Bounds without integrals for a quadratic-plus-quartic potential on the line

(a) A particle on the line has H = −d²/dx² + V with V = x⁴/4 + x²/2 (ħ²/2m = 1). E₀ is its lowest energy among odd states. Enclose E₀ between the extremes of local energies.
(b) As in (a), with V = x⁴/4 + 9x².

Bounds are rounded outwards (lower ones down, upper ones up). Gaps and percentages come from the rounded numbers as printed.

(a) Writing ψ = xf(|x|) makes f a radial function in 3 dimensions, with ∇²f = f″ + 2f′/x and weight x². Below, x stands for |x|.

The positive function φ = exp(−∫W dx) has the local energy U = Hφ/φ = V + div W − W², where div W = W′ + 2W/x. Barta's inequality gives E₀ ≥ inf U. If φ has finite energy, its energy is an average of U, so E₀ ≤ sup U too.

With W = bx² + ax, U = (1/4 − b²)x⁴ − 2abx³ + (1/2 − a²)x² + 4bx + 3a, and inf U is largest near a = 0.981 and b = 0.141. For W = x²/8 + x,
  div W = x/2 + 3 and W² = x⁴/64 + x³/4 + x²
  U = 15x⁴/64 − x³/4 − x²/2 + x/2 + 3
  U − 35/12 = 15x⁴/64 − x³/4 − x²/2 + x/2 + 1/12 = x(x − 4/3)²(15x/64 + 3/8) + (1/12)(x − 1)² ≥ 0
so E₀ ≥ 35/12 > 2.91.

The same form can make sup U small instead. For W = x²/2 + x/2,
  div W = 2x + 3/2 and W² = x⁴/4 + x³/2 + x²/4
  U = −x³/2 + x²/4 + 2x + 3/2
  185/54 − U = x³/2 − x²/4 − 2x + 52/27 = (x − 4/3)²(x/2 + 13/12) ≥ 0
so E₀ ≤ 185/54 < 3.43. Here φ = e^(−x³/6 − x²/4) decays.

So 2.91 ≤ E₀ ≤ 3.43, a gap of 17% of the height above the bottom of the well. Numerically (uncertified) E₀ ≈ 3.058. On the same scale the lower bound misses it by 4.8%, and the upper by 12%.

(b) With W = bx² + ax, U = (1/4 − b²)x⁴ − 2abx³ + (9 − a²)x² + 4bx + 3a, and inf U is largest near a = 3.03 and b = 0.0331. For W = 4x²/125 + 303x/100,
  div W = 16x/125 + 909/100 and W² = 16x⁴/15625 + 606x³/3125 + 91809x²/10000
  U = 15561x⁴/62500 − 606x³/3125 − 1809x²/10000 + 16x/125 + 909/100
  U − 18157/2000 = (x − 5/6)²(15561x²/62500 + 2763x/12500 + 549/40000) + (7/8000)(x − 3/2)² ≥ 0
so E₀ ≥ 18157/2000 > 9.078.

The same form can make sup U small instead. For W = x²/2 + 11x/4,
  div W = 2x + 33/4 and W² = x⁴/4 + 11x³/4 + 121x²/16
  U = −11x³/4 + 23x²/16 + 2x + 33/4
  113/12 − U = 11x³/4 − 23x²/16 − 2x + 7/6 = (x − 2/3)²(11x/4 + 13/24) + (27/16)(x − 20/27)² ≥ 0
so E₀ ≤ 113/12 < 9.417. Here φ = e^(−x³/6 − 11x²/8) decays.

So 9.078 ≤ E₀ ≤ 9.417, a gap of 3.7% of the height above the bottom of the well. Numerically (uncertified) E₀ ≈ 9.1016. On the same scale the lower bound misses it by 0.26%, and the upper by 3.5%.